Three strictly correlated electrons in a harmonic wire

On a continuous line, ρ is the density of oscillator levels of unit length, occupied by 2 in n = 0 and 1 in n = 1. Pairs at distance d repel with w = 1/d. V is the least mean repulsion of any plan, a joint distribution of the three positions with density ρ.

Bounds on the repulsion are rounded outwards (lower ones down, upper ones up), but the terms of a sum to the nearest. Gaps come from the printed numbers.

Let N(x) be the mean number to the left of x. For falling, convex w, Seidl's plan is optimal (Colombo, De Pascale and Di Marino): draw t uniformly from (0, 1), and put the electrons where N(x) = t, t + 1 and t + 2. It keeps the count in every interval as steady as whole numbers allow. Here the electrons' territories meet at x = −0.44 and 0.44.

To bound its energy, cut t into K equal slices. Since w is convex, a pair's mean repulsion in a slice is at least w at its mean distance (Jensen), and at most the chord of w there, drawn across all distances that the positions' ranges allow (w at the least, if they are unbounded). For K = 5, with the chords from unrounded positions:
t | ranges of the positions | mean positions | repulsion ≥ | ≤
0 to 0.2 | −∞ to −1.36, −0.44 to −0.27, 0.44 to 0.63 | −1.69, −0.36, 0.54 | 0.752 + 0.448 + 1.111 ≥ 2.31 | 2.82
0.2 to 0.4 | −1.36 to −1.05, −0.27 to −0.09, 0.63 to 0.83 | −1.198, −0.177, 0.725 | 0.979 + 0.520 + 1.109 ≥ 2.60 | 2.73
0.4 to 0.6 | −1.05 to −0.83, −0.09 to 0.09, 0.83 to 1.05 | −0.936, 0.000, 0.936 | 1.068 + 0.534 + 1.068 ≥ 2.67 | 2.79
0.6 to 0.8 | −0.83 to −0.63, 0.09 to 0.27, 1.05 to 1.36 | −0.725, 0.177, 1.198 | 1.109 + 0.520 + 0.979 ≥ 2.60 | 2.73
0.8 to 1 | −0.63 to −0.44, 0.27 to 0.44, 1.36 to ∞ | −0.54, 0.36, 1.69 | 1.111 + 0.448 + 0.752 ≥ 2.31 | 2.82

Averaging over the slices, with the last upper bound standing for V in gap/V:
K | V ≥ | V ≤ | gap/V | time
1 | 2.45 | no bound | – | <0.01 s
2 | 2.48 | 4.28 | 72% | <0.01 s
5 | 2.498 | 2.778 | 11% | 0.01 s
20 | 2.5135 | 2.5378 | 0.97% | 0.05 s
100 | 2.51482 | 2.51696 | 0.085% | 0.3 s
500 | 2.514950 | 2.515197 | 0.0098% | 1 s

The dual certificate is the Kantorovich potential u, whose slope at x is the leftward force from the other electrons when one is at x. With u(−∞) = 0, uncertified and from unrounded positions:
x | ρ | N(x) | the others | u′ | u
−2.25 | 0.043 | 0.010 | −0.4, 0.5 | 0.44 | 0.92
−2 | 0.10 | 0.028 | −0.4, 0.5 | 0.56 | 1.05
−1.75 | 0.21 | 0.066 | −0.4, 0.5 | 0.73 | 1.21
−1.5 | 0.39 | 0.140 | −0.3, 0.6 | 0.95 | 1.42
−1.25 | 0.61 | 0.263 | −0.2, 0.7 | 1.19 | 1.69
−1 | 0.83 | 0.444 | −0.1, 0.9 | 1.39 | 2.01
−0.75 | 1.0 | 0.674 | 0.2, 1.2 | 1.50 | 2.38
−0.5 | 1.1 | 0.939 | 0.4, 1.8 | 1.46 | 2.75
−0.25 | 1.1 | 1.218 | −1.3, 0.6 | 0.39 | 2.95
0 | 1.1 | 1.500 | −0.9, 0.9 | 0.00 | 3.00
0.25 | 1.1 | 1.782 | −0.6, 1.3 | −0.39 | 2.95
0.5 | 1.1 | 2.061 | −1.8, −0.4 | −1.46 | 2.75
0.75 | 1.0 | 2.326 | −1.2, −0.2 | −1.50 | 2.38
1 | 0.83 | 2.556 | −0.9, 0.1 | −1.39 | 2.01
1.25 | 0.61 | 2.737 | −0.7, 0.2 | −1.19 | 1.69
1.5 | 0.39 | 2.860 | −0.6, 0.3 | −0.95 | 1.42
1.75 | 0.21 | 2.934 | −0.5, 0.4 | −0.73 | 1.21
2 | 0.10 | 2.972 | −0.5, 0.4 | −0.56 | 1.05
2.25 | 0.043 | 2.990 | −0.5, 0.4 | −0.44 | 0.92